Ground state of 10 particles with the logarithmic repulsion −ln r on a cone

10 identical classical particles lie on the cone z = 2ρ, ρ ≤ 1 (ρ is the distance from the z axis). Each of the 45 pairs adds v = −ln r, with r the straight-line distance. Enclose the lowest energy E₀ over all configurations.

Bounds, including the cost of any other n, are rounded outwards (lower ones down, upper ones up). Gaps come from the printed bounds.

The tangent in r² at r = 1.86 gives v ≥ −0.12058 − 0.14453r² (rounded outwards). All points lie in a ball of squared radius 1.5625, so Σ_pairs r² ≤ 156.25, and E₀ ≥ −28.01. A regular 10-gon at ρ = 1 has the distances 0.618, 1.176, 1.618, 1.902, 2. Unrounded, they give v = 0.481, −0.162, −0.481, −0.643, −0.693, so E₀ ≤ −11.51.

The best of 600 numerical descents (point group Cs), with its particles grouped by place on the meridian, and with distances and energies from the unrounded positions:
particles | ρ | z | azimuths φ (°) | nearest r | Σv within
1 | 0 | 0 | – | 0.332 | 0
1 | 0.149 | 0.297 | 247 | 0.332 | 0
8 | 1 | 2 | 0 45 89 134 179 224 270 315 | 0.76 to 0.77 | −8.316942
Pairs between rows add 1.101444 (1 with 2), −6.437752 (1 with 3), −5.461566 (2 with 3). The total, verified and rounded up, gives E₀ ≤ −19.11481.

Let K(x, x′) = Σ_m K_m(s, s′) cos m(φ − φ′), s being the place on the meridian. If each K_m is a positive semidefinite form in a few functions of s, then Σ_ij K, with i = j included, is a sum of squares. Subtracting it and sharing the one-body terms among the pairs gives E₀ ≥ 45 min [v − 2K(x, x′) + W(x) + W(x′)] with W = −K(x, x)/9. With functions adapted to the trial configuration above, a semidefinite program picks K at sampled positions, and the minimum is then bounded rigorously on small cells that cover all positions. Its dual, the relaxed optimum, is a pair distribution that no configuration need have. The table gives its (uncertified) particle count and mean z in zones cut midway between the rows above. Gaps are relative to 10a|v′(a)| = 10.0, with a = 0.760 the median nearest distance.
functions for m = 0, 1, … | relaxed optimum | lower bound | gap | seconds
4 1 1 | 2.09 at ≈0, 0.26 at 0.54, 7.65 at 1.93 | −21.39 | 23% | 3.4
5 2 1 1 | 1.48 at ≈0, 0.96 at 0.52, 7.56 at 1.99 | −19.814 | 7.0% | 3.9
6 4 3 2 1 1 | 1.5 at ≈0, 1 at 0.5, 7.5 at 2 | −19.462 | 3.5% | 4.9
9 6 5 4 3 2 1 1 | 1.2 at ≈0, 1.2 at 0.4, 7.6 at 2 | −19.288 | 1.7% | 5.1
11 9 8 7 5 4 4 3 2 1 1 1 | 1.2 at ≈0, 1.2 at 0.4, 7.6 at 2 | −19.28132 | 1.7% | 5.1

A harmonic costs nothing on a thin ring where its own sum vanishes. On the trial's largest row, the unrounded angles give Σ_ij cos m(φ − φ′) = 0.002, 4×10⁻⁶, 9×10⁻⁹, 0, 2×10⁻⁷, 0.0001, 0.09, 63.76, 0.15, 2×10⁻⁷, 1×10⁻⁹ for m = 1 to 11. Of the best kernel's gap of 0.16651 (with shares from unrounded values), 83% is the trial's Σ_ij K, led by m = 0 (83%). Passing from sampled positions to whole cells loses 2%, and the rest is pairs above the minimum.

The number n of particles with z < 1.125 is 2 in the trial and 2.4 in the best kernel's relaxed optimum. Once n is fixed, pairs with two, one or no particles there can have separate minima. For n = 2 a new kernel gives 1 × (−1.061229) + 16 × (−0.41500764) + 28 × (−0.4076524) ≥ −19.11562. One more kernel is made for n = 0 to 1 together and one for n = 3 to 10 together (17 s in all), and each n takes the best bound from any kernel, the earlier ones included:
n | E, at least
0 | −13.98924
1 | −17.69440
2 | −19.11562
3 | −19.02241
4 | −18.34523
5 to 10 | −17.86187
Every ground state thus has n = 2, and any other n costs at least 0.092 more. In all, −19.11562 ≤ E₀ ≤ −19.11481, a gap of 0.0081% against the tangent's 89%.